Certifying the spin gap of a seven-site cluster with 14 bonds in the Hubbard model

The seven sites have one orbital each, and the 14 bonds are 1–2–…–7, 2–4, 2–6, 2–7, 3–6, 3–7, 4–6, 4–7 and 5–7. The Hamiltonian is H = −t Σ hᵢⱼ + Σ εᵢnᵢ + U Σ nᵢ↑nᵢ↓, where hᵢⱼ = Σσ (c†ᵢσ cⱼσ + h.c.) hops along a bond. Here t = 1 and U = 3, so energies are in units of t. The site energy εᵢ is −3 on site 1, and 0 elsewhere.

For six electrons in this finite lattice model, E(S) is the lowest energy with total spin S. Which spin lies lowest, and by how much?

Bounds are rounded outwards (lower ones down, upper ones up, after a tiny safety margin that can shift even round values). Gaps and percentages come from the rounded numbers.

The one-electron levels are −4.539, −3.109, −0.310, 1 (twice), 1.120 and 1.838, so six free electrons close a shell below a gap of 1.310.

S | multiplets | free electrons | E(S) ≤ (numerical eigenvector)
0 | 490 | −15.92 | −11.288
1 | 588 | −14.61 | −10.794
2 | 140 | −10.50 | −8.700
3 | 7 | −4.84 | −4.837

The trial states suggest Δ = E(1) − E(0) ≈ 0.494, but a positive lower bound on Δ needs a lower bound on E(1) above −11.288. We minimize ⟨H⟩ over moments for which ⟨A†B⟩ is a positive semidefinite matrix, and verify the dual solution in interval arithmetic. The sector enters as ⟨A†Z⟩ = 0 for Z = Σnᵢ − 6 and the total Sᶻ − S and S⁺, which annihilate a multiplet's top state. Moments are averaged over the six permutations of the sites that preserve H. Rung 0 draws A and B from 1, cᵢσ, nᵢ, nᵢ↑nᵢ↓, cᵢ↑cᵢ↓ and the spins Sᵢ, and each later rung adds a family, all together with adjoints, spin-rotated images and i ↔ j.

rung | added | moments | seconds | E(0) ≥ | E(1) ≥ | Δ ≥ | Δ ≤
0 | – | 86 and 155 | 0.1 | −13.310 | −12.504 | −1.216 | 2.516
1 | nᵢ↓cᵢ↑ on the 7 sites | 118 and 219 | 0.1 | −11.775 | −11.009 | 0.279 | 0.981
2 | Sᶻᵢcⱼ↑ + S⁻ᵢcⱼ↓ on the 14 bonds | 260 and 537 | 0.6 | −11.387 | −10.858 | 0.430 | 0.593
3 | Sᶻᵢcₖ↑ + S⁻ᵢcₖ↓ on the 6 pairs i, k two bonds apart | 386 and 844 | 1.7 | −11.331 | −10.840 | 0.448 | 0.537
4 | c†ⱼ↓cᵢ↑cᵢ↓ on the 14 bonds | 604 and 1334 | 3.6 | −11.316 | −10.820 | 0.468 | 0.522
5 | nᵢcⱼ↑ on the 14 bonds | 871 and 1891 | 7.8 | −11.301 | −10.803 | 0.485 | 0.507
6 | c†c and cc on all 21 pairs (the D, Q and G conditions) | 945 and 2119 | 12 | −11.295 | −10.798 | 0.490 | 0.501

Rung 1 is the first to prove Δ > 0, and the last bracket is 2.2% as wide as the expected gap. For the other spins, rung 0 without the condition on S⁺ gives E(S) ≥ −10.465 for all S ≥ 2. So the ground state is a singlet, and these bounds put every other spin at least 0.490 higher. Here the sectors are small enough for verified Cholesky factorizations of H − E. With the numerical eigenvectors they give −11.2883 ≤ E(0) ≤ −11.2882 and −10.7942 ≤ E(1) ≤ −10.7941, so 0.4940 ≤ Δ ≤ 0.4942. The differences of each rung's two lower bounds, 0.766, 0.529, 0.491, 0.496, 0.498 and 0.497 from rung 1 on, are only estimates. At rung 6, a rotation-invariant mixture with only ⟨S²⟩ ≥ 2 has 945 moments and gives E(1) ≥ −10.851, a loss of 0.053. Keeping Sᶻ = 1 but dropping the condition on S⁺ gives −10.798, with no loss at these digits.

Some uncertified moments at rung 6, beside the symmetry-averaged trial states', are:

moment | S = 0, optimum | S = 0, trial | S = 1, optimum | S = 1, trial
⟨Sᶻ₁⟩ | 0.000 | 0.000 | 0.028 | 0.027
⟨Sᶻ₂⟩ | 0.000 | 0.000 | 0.018 | 0.019
⟨Sᶻ₃⟩ | 0.000 | 0.000 | 0.157 | 0.157
⟨Sᶻ₄⟩ | 0.000 | 0.000 | 0.167 | 0.167
⟨Sᶻ₅⟩ | 0.000 | 0.000 | 0.296 | 0.298
⟨h₁₂⟩ | 0.907 | 0.902 | 1.218 | 1.218
⟨h₂₃⟩ | 1.200 | 1.208 | 0.822 | 0.821
⟨h₂₄⟩ | 0.424 | 0.423 | 0.531 | 0.531
⟨h₃₄⟩ | 0.393 | 0.391 | 0.651 | 0.652
⟨h₄₅⟩ | 0.781 | 0.783 | 0.638 | 0.638
⟨h₄₆⟩ | 0.947 | 0.950 | 0.468 | 0.468
electrons per orbital at −0.310 | 1.806 | 1.812 | 1.003 | 1.001
electrons per orbital at 1.000 | 0.013 | 0.010 | 0.515 | 0.515
electrons per orbital at 1.120 | 0.125 | 0.121 | 0.067 | 0.066
electrons per orbital at 1.838 | 0.116 | 0.116 | 0.030 | 0.030

For other values of U the first rungs give these lower bounds on Δ.

U | E(0) ≤ | E(1) ≤ | difference | rung 1 | rung 2 | rung 3 | rung 4 | rung 5 | rung 6
−8 | −33.871 | −28.246 | 5.625 | 5.227 | 5.328 | 5.373 | 5.530 | 5.608 | 5.620
−2 | −19.771 | −17.652 | 2.119 | 2.060 | 2.084 | 2.091 | 2.112 | 2.117 | 2.118
1 | −14.215 | −13.219 | 0.996 | 0.976 | 0.988 | 0.990 | 0.994 | 0.995 | 0.995
2 | −12.674 | −11.939 | 0.735 | 0.649 | 0.706 | 0.714 | 0.725 | 0.732 | 0.734
4 | −10.061 | −9.834 | 0.227 | −0.215 | 0.103 | 0.143 | 0.169 | 0.201 | 0.215
8 | −8.024 | −7.937 | 0.087 | −1.131 | −0.210 | −0.103 | −0.064 | −0.001 | 0.031
16 | −6.896 | −6.863 | 0.033 | −1.312 | −0.308 | −0.192 | −0.115 | −0.045 | −0.027